Sturmian bounds for H₆⁵⁺ as a piece of the face-centred cubic lattice

Nuclei 1–6, each of charge 1, are fixed at (0,0,1), (0,1,0), (0,1,2), (1,1,1), (2,0,1) and (2,2,1), in units of 2.5/√2. An electron in ℝ³, at distances r₁, …, r₆ from them, has H = −½Δ − 1/r₁ − … − 1/r₆ in atomic units. We enclose its ground energy E.

Bounds are rounded outwards (lower ones down, upper ones up), and the ratios Mv/v up for E's lower bound and down for its upper one. Gaps and percentages of −E come from the printed bounds.

The point group Cs makes the sites within {2,3} equivalent. The table gives the distances Rᵢⱼ, the potential of the other charges Zⱼ, and ⟨H⟩ (rounded up) in each nucleus's own 1s orbital. Distances, overlaps and matrices are shown rounded, but used unrounded.
site | to 1 | to 2 | to 3 | to 4 | to 5 | to 6 | Σ Zⱼ/Rᵢⱼ | 1s energy
1 | 0 | 2.5 | 2.5 | 2.5 | 3.54 | 5 | 1.68 | −2.15
2 | 2.5 | 0 | 3.54 | 2.5 | 4.33 | 4.33 | 1.54 | −2.02
4 | 2.5 | 2.5 | 2.5 | 0 | 2.5 | 2.5 | 2.00 | −2.45
5 | 3.54 | 4.33 | 4.33 | 2.5 | 0 | 3.54 | 1.43 | −1.91
6 | 5 | 4.33 | 4.33 | 2.5 | 3.54 | 0 | 1.34 | −1.83
Site 4 gives E ≤ −2.45, and merging all 6 units of charge gives E ≥ −18.

In the inner product of −½Δ + k²/2, k/rᵢ = Σₙ Pᵢₙ/n, where Pᵢₙ projects on the n² Sturmians of shell n about site i (hydrogen orbitals, all with exponent k). So H ≥ −k²/2 exactly when K = Σ ZᵢPᵢₙ/n is at most k (Birman–Schwinger). Past shell N, replacing 1/n by 1/(N+1) raises K and gives a lower bound on E, while replacing it by 0 gives an upper bound. As Σₙ Pᵢₙ = 1, either leaves a finite matrix.

For N = 1, K ≤ 3 + ½Σ ZᵢPᵢ₁, and that sum's nonzero eigenvalues are those of Mᵢⱼ = S(Rᵢⱼ)Zⱼ, with the overlap S(R) = (1+kR)e^(−kR). For a positive v, the top one lies between the least and greatest (Mv)ᵢ/vᵢ (Collatz–Wielandt). At k = 3.55, S(2.5) = 0.0014 and the rest are under 0.0005. With v = 1 the greatest ratio is 1.007. So K ≤ 3 + 1.007/2 ≤ 3.55, and E ≥ −6.30125.
For the upper bound, K ≥ Σ ZᵢPᵢ₁. At k = 1.4, S(2.5) = 0.136, S(3.54) = 0.042, S(4.33) = 0.016 and S(5) = 0.0073. Here are M, with its columns summed over equivalent sites, and a v:
M | 1 | 2,3 | 4 | 5 | 6 | v | Mv/v
1 | 1 | 0.272 | 0.136 | 0.042 | 0.007 | 6 | 1.409
2 | 0.136 | 1.042 | 0.136 | 0.016 | 0.016 | 5 | 1.415
4 | 0.136 | 0.272 | 1 | 0.136 | 0.136 | 7 | 1.427
5 | 0.042 | 0.033 | 0.136 | 1 | 0.042 | 3 | 1.498
6 | 0.007 | 0.033 | 0.136 | 0.042 | 1 | 3 | 1.428
So K reaches 1.409 ≥ 1.4, and E ≤ −0.98.

More shells, with k tuned, give these bounds in interval arithmetic. Only functions invariant under Cs are needed, as the ground state is positive.
N | functions | tail 6/(N+1) | lower | upper | gap/(−E) | time
1 | 5 | 3 | −6.14 | −0.99 | 202% | 20 ms
2 | 21 | 2 | −3.62 | −1.46 | 85% | 20 ms
3 | 54 | 3/2 | −2.82 | −1.94 | 35% | 20 ms
4 | 110 | 6/5 | −2.63 | −2.29 | 13% | 30 ms
6 | 315 | 6/7 | −2.568 | −2.520 | 1.9% | 80 ms
8 | 684 | 2/3 | −2.557 | −2.537 | 0.79% | 0.5 s
11 | 1650 | 1/2 | −2.5524 | −2.5445 | 0.31% | 4.4 s
From N = 6 to 11 the gap falls like N^−3.0. The upper bound passes site 4's −2.45 by N = 6. An uncertified Ritz calculation in 294 Gaussians gives −2.5494.

A cut only misprices the weight beyond it. Here, uncertified, are the N = 11 trial state's weights ⟨Pᵢₙ⟩ in percent, the Gaussians' ⟨1/rᵢ⟩ = −∂E/∂Zᵢ, and the same derivative of the N = 2 lower bound.
site | n=1 | 2 | 3 | 4 | 5 | 6 | n>6 | ⟨1/rᵢ⟩ | at N=2
1 | 10.7 | 20.2 | 30.4 | 25.0 | 8.4 | 2.2 | 3.1 | 0.545 | 1.27
2 | 5.2 | 13.8 | 29.3 | 32.7 | 13.6 | 1.8 | 3.6 | 0.460 | 1.11
4 | 44.3 | 32.9 | 15.5 | 5.1 | 0.9 | 0.4 | 0.9 | 0.931 | 1.50
5 | 2.0 | 6.9 | 20.8 | 34.4 | 25.1 | 6.5 | 4.3 | 0.376 | 0.931
6 | 1.0 | 4.2 | 14.9 | 29.7 | 28.8 | 13.2 | 8.2 | 0.334 | 0.913
So ⟨−½Δ⟩ ≈ −2.549 + 0.545 + 2×0.460 + 0.931 + 0.376 + 0.334 ≈ 0.56. Cutting only some sites from 8 shells to 2 drops the lower bound from −2.557 to −2.783 for {2,3} (8.9% of −E), −2.728 for {6} (6.7%), −2.696 for {5} (5.5%), −2.637 for {1} (3.1%) and −2.575 for {4} (0.71%).

Changing the charge of {1}, at N = 8:
charge | E
0.25 | [−2.214, −2.196]
0.5 | [−2.319, −2.300]
0.75 | [−2.431, −2.412]
1 | [−2.557, −2.537]
1.25 | [−2.718, −2.686]
1.5 | [−2.968, −2.886]
E is concave in it, with slope −⟨1/r₁⟩. So the chords from 1 to 0.5 and 1.25 prove 0.43 ≤ ⟨1/r₁⟩ ≤ 0.724.